A waveguide of width 5 with two bulges

x | 0 | 6 | 8 | 9 | 10 | 14 | 17 | 19 | 21
ceiling | 5 | 3 | 4 | 7 | 6 | 9 | 10 | 10 | 5
floor | 0 | 0 | 0 | 0 | 0 | 0 | 0 | 0 | 0

Two hard walls run straight between these heights, and level beyond them. Bound the eigenvalues λₙ of −∇² below the continuum.

Bounds are rounded outwards (lower ones down, upper ones up), and all levels with the potential V are rounded down. Gaps and percentages come from the printed numbers.

The continuum's edge is π²/25 = 0.3947842. A cross-section of width w costs at least V = π²/w², so the lowest level of −f″ + Vf is a lower bound. Trial states f(x) times the local transverse ground state instead see W = V + (π²(a² + ab + b²)/3 + (a − b)²/4)/w², where a and b are the floor's and ceiling's slopes. So every level of −f″ + Wf is an upper bound (Born–Huang).

x | w | a, b | Ww²
0 to 6 | 5 to 3 | 0, −1/3 | 28π²/27 + 1/36 = 10.26
6 to 8 | 3 to 4 | 0, 1/2 | 13π²/12 + 1/16 = 10.75
8 to 9 | 4 to 7 | 0, 3 | 4π² + 9/4 = 41.73
9 to 10 | 7 to 6 | 0, −1 | 4π²/3 + 1/4 = 13.41
10 to 14 | 6 to 9 | 0, 3/4 | 19π²/16 + 9/64 = 11.86
14 to 17 | 9 to 10 | 0, 1/3 | 28π²/27 + 1/36 = 10.26
17 to 19 | 10 | 0, 0 | π² = 9.870
19 to 21 | 10 to 5 | 0, −5/2 | 37π²/12 + 25/16 = 31.99

At the energy edge − κ², the solution that decays on the left starts with f′/f = κ. By Sturm, a level lies lower exactly if f has a node or ends with f′/f < −κ. In unit steps, integrate with each step's least V at κ = 0.49, and with its largest W at κ = 0.42. The integration carries unrounded values.

to x | w there | least V | f′/f | largest W | f′/f
1 | 14/3 | 0.395 | 0.490 | 0.471 | 0.471
2 | 13/3 | 0.453 | 0.527 | 0.547 | 0.538
3 | 4 | 0.526 | 0.583 | 0.641 | 0.618
4 | 11/3 | 0.617 | 0.654 | 0.763 | 0.709
5 | 10/3 | 0.734 | 0.736 | 0.924 | 0.814
6 | 3 | 0.888 | 0.834 | 1.140 | 0.937
7 | 7/2 | 0.806 | 0.812 | 1.195 | 0.981
8 | 4 | 0.617 | 0.711 | 0.878 | 0.843
9 | 7 | 0.201 | 0.445 | 2.608 | 1.505
10 | 6 | 0.201 | 0.342 | 0.372 | 0.679
11 | 27/4 | 0.217 | 0.301 | 0.329 | 0.475
12 | 15/2 | 0.175 | 0.248 | 0.260 | 0.352
13 | 33/4 | 0.145 | 0.191 | 0.211 | 0.254
14 | 9 | 0.122 | 0.132 | 0.174 | 0.167
15 | 28/3 | 0.113 | 0.079 | 0.127 | 0.061
16 | 29/3 | 0.106 | 0.027 | 0.118 | −0.040
17 | 10 | 0.099 | −0.029 | 0.110 | −0.159
18 | 10 | 0.099 | −0.089 | 0.099 | −0.341
19 | 10 | 0.099 | −0.160 | 0.099 | −0.721
20 | 15/2 | 0.099 | −0.259 | 0.569 | −1.154
21 | 5 | 0.175 | −0.322 | 1.280 | −2.679

The first ends above −0.49 with no node, so no level is below 0.1546. The second ends below −0.42, so λ₁ ≤ 0.2184. These and finer steps give these levels, where with V only the first is a bound:

step | levels with V | with W
1 | 0.1594, 0.2921 | 0.2168
1/4 | 0.1665, 0.3099 | 0.2051
1/32 | 0.1689, 0.3158 | 0.2021

Cutting off a lead 1.5 widths down with a Robin wall of coefficient κ leaves a tail that costs at least its threshold minus κ². So λₙ is at least the smaller of that and the cut region's n-th level, which finite elements bound by Lehmann–Goerisch. The same functions, with tails that decay at the rate κ, give upper bounds. Binding is the edge minus the upper bound.

n | κ | lower | upper | binding/edge | gap/binding
1 | 0.4501 | 0.192132 | 0.192134 | 51.3% | 0.00099%
2 | 0.1762 | 0.363694 | 0.363708 | 7.87% | 0.045%

Neumann cuts at x = 0 and 21 leave level 3 at or above 0.4811, so exactly two levels lie below the edge. Of the binding energies of the first two, in steps of 1/32, V gives 111% and 254%, and W gives 95% and nothing.